Exactly solvable pieces for the spin-2 Heisenberg model on a modulated face-centred cubic lattice, J = (1, 2/3, −1/3)

Spins 2 sit on an infinite face-centred cubic lattice with a periodic pattern of couplings. Its 3D cell has two sites (A1, A2), and A2(1,1,0) is A2 shifted by (1,1,0) cells. Each cell's twelve bonds form three symmetry classes:
class 1, J₁ = 1: A1–A2, A1–A2(1,1,0), A1–A2(1,0,1), A1–A2(0,1,1) (making separate nets)
class 2, J₂ = 2/3: A1–A2(1,0,0), A1–A2(0,1,0), A1–A2(0,0,1), A1–A2(1,1,1) (making separate nets)
class 3, J₃ = −1/3: A1–A1(1,0,0), A1–A1(0,1,0), A2–A2(1,0,0), A2–A2(0,1,0) (making sheets)
H = Σ J Sᵢ·Sⱼ counts each bond once, with ħ = 1. Bound the ground-state energy per site, e.

Decimal bounds are rounded outwards (lower ones down, upper ones up). Gaps and percentages come from the printed numbers.

Let cₖ be the mean of ⟨S·S⟩ over class k. The classes have 2, 2 and 2 bonds per site, so e = 2c₁ + (4/3)c₂ − (2/3)c₃. An operator inequality on a small piece, averaged over its symmetry copies, constrains c₁, c₂ and c₃ in any state. Minimizing e under such constraints gives a lower bound. A piece's sites are numbered as listed, and a sum of spins shares its letter with its quantum number.

Single bonds allow −6 ≤ c₁, c₂, c₃ ≤ 4, so e ≥ −68/3, with the optimum c = (−6, −6, 4).

Stars.
(a) On the four-arm star {A1, A2, A2(1,1,0), A2(1,0,1), A2(0,1,1)}, K = S₂+S₃+S₄+S₅ and T = S₁+K give S₁·K = (1/2)T(T+1) − (1/2)K(K+1) − 3, with minimum −18 at (K, T) = (8, 6) (next −16 at (7, 5), then −14 at (6, 4)). Its four bonds of class 1 give 4c₁ ≥ −18, which the last optimum's −24 violates.
(b) On the eight-arm star {A1, A2, A2(1,0,0), A2(0,1,0), A2(0,0,1), A2(1,1,0), A2(1,0,1), A2(0,1,1), A2(1,1,1)}, K = S₂+…+S₉ and T = S₁+K give S₁·K = (1/2)T(T+1) − (1/2)K(K+1) − 3, with minimum −34 at (K, T) = (16, 14) (next −32 at (15, 13), then −30 at (14, 12)). Its bonds 1–2, 1–6, 1–7, 1–8 (class 1) and 1–3, 1–4, 1–5, 1–9 (class 2) give 4c₁ + 4c₂ ≥ −34, which the last optimum's −48 violates.
By c₃ ≤ 4, (a) and (b), e = (2/3)(−c₃) + (1/6)(4c₁) + (1/3)(4c₁ + 4c₂) ≥ −8/3 − 3 − 34/3 = −17, now at c = (−9/2, −4, 4).

Simplices.
(c) On the tetrahedron {A1, A2, A1(0,−1,0), A2(1,0,0)}, T = S₁+S₂+S₃+S₄ gives S₁·S₂ + S₁·S₃ + S₁·S₄ + S₂·S₃ + S₂·S₄ + S₃·S₄ = (1/2)T(T+1) − 12, with minimum −12 at T = 0 (next −11 at 1, then −9 at 2). Its bonds 1–2, 3–4 (class 1), 1–4, 2–3 (class 2) and 1–3, 2–4 (class 3) give 2c₁ + 2c₂ + 2c₃ ≥ −12, which the last optimum's −9 satisfies.
They gain nothing, as c = (−9/2, −4, 4) still satisfies the one inequality kept for these pieces.

Complete multipartite pieces.
(d) On the complete bipartite graph of 2 + 4 sites {A1, A1(1,0,0), A2(1,0,0), A2(1,1,0), A2(1,0,1), A2(1,1,1)}, K = S₁+S₂, L = S₃+S₄+S₅+S₆ and T = K+L give K·L = (1/2)T(T+1) − (1/2)L(L+1) − (1/2)K(K+1), with minimum −36 at (K, L, T) = (4, 8, 4) (next −32 at (4, 7, 3)). Its bonds 1–4, 1–5, 2–3, 2–6 (class 1) and 1–3, 1–6, 2–4, 2–5 (class 2) give 4c₁ + 4c₂ ≥ −36, which the last optimum's −34 satisfies.
They gain nothing, as c = (−9/2, −4, 4) still satisfies all 8 inequalities kept for these pieces. The others aren't listed here.

Pieces with weighted inner bonds gain nothing, as c = (−9/2, −4, 4) still satisfies all 545 inequalities kept for these pieces, which aren't listed here.

Trial states give upper bounds.
Put A2 down and A1 up in every cell. Then 4 of 4, 4 of 4 and 0 of 4 bonds are antiparallel, so c = (−4, −4, 4) and e ≤ −16.
On each antiparallel bond, with i up and j down, now apply exp(−2iθ SˣᵢSʸⱼ), and write s = sin θ, u = cos θ. These gates commute, and a partner of spin S shortens a site's mean spin by u^(2S). Summing 2S over a site's partners gives m = 32. With g = uᵐ⁻¹, a gated bond's ⟨S·S⟩ is multiplied by gᵢgⱼ + s(gᵢ + gⱼ), and any other's by u^(2S) for each partner that its ends don't share:
  c₁ = −4u⁶² − 8su³¹
  c₂ = −4u⁶² − 8su³¹
  c₃ = 4u³²
At s = 0.03, c ≈ (−4.12657, −4.12657, 3.94279) and e ≤ −16.3837.

Each row keeps the pieces above it, except in the last column. Gaps run from the exact fractions above to the −16.3837 of the gated state, relative to its magnitude.
pieces added | inequalities kept for these pieces (the strongest for each left side) | e ≥ | gap | e ≥ from these and single bonds
single bonds | 6 | −22.6667 | 38% | −22.6667
stars | 22 | −17.0000 | 3.8% | −17.0000
simplices | 1 | −17.0000 | 3.8% | −20.0000
complete multipartite pieces | 8 | −17.0000 | 3.8% | −18.6667
pieces with weighted inner bonds | 545 | −17.0000 | 3.8% | −17.1667
The last column also rests on:
  6c₁ + 2c₂ + c₃ ≥ −32, from weights 2 (1–2, 1–3, 1–4, 1–5) and 1 (4–5) on the 5-site piece {A1, A2, A2(1,0,1), A2(1,0,0), A2(1,1,0)}
  8c₁ + 8c₂ + 4c₃ ≥ −52, from weights 2 (1–2, 1–3, 1–4, 1–5, 1–6, 1–7, 1–8, 1–9) and 1 (2–3, 4–5, 6–7, 8–9) on the four-triangle windmill {A1, A2, A2(0,1,0), A2(1,0,0), A2(1,1,0), A2(0,0,1), A2(0,1,1), A2(1,0,1), A2(1,1,1)}
  for simplices, e = (2/3)c₁ + 2(−c₃) + (2/3)(2c₁ + 2c₂ + 2c₃) ≥ −4 − 8 − 8 = −20
  for complete multipartite pieces, e = (2/3)c₁ + (2/3)(−c₃) + (1/3)(4c₁ + 4c₂) ≥ −4 − 8/3 − 12 = −56/3
  for pieces with weighted inner bonds, e = (4/3)(−c₃) + (1/6)(6c₁ + 2c₂ + c₃) + (1/8)(8c₁ + 8c₂ + 4c₃) ≥ −16/3 − 16/3 − 13/2 = −103/6
Of the inequalities kept in all rows together, 570 aren't printed above, as no bound in the table needs them.

So −17.0000 ≤ e ≤ −16.3837. The gated state leaves slack 0.0572 in c₃ ≤ 4, 1.4937 in (a) and 0.9874 in (b). Multiplied by 2/3, 1/6 and 1/3, that is 6.2%, 40.4% and 53.4% of the gap of 0.6163. With e ≤ −16.3837, single bonds and the lettered inequalities force −4.500 ≤ c₁ ≤ −3.575; −4.925 ≤ c₂ ≤ −3.537; c₃ ≥ 3.075.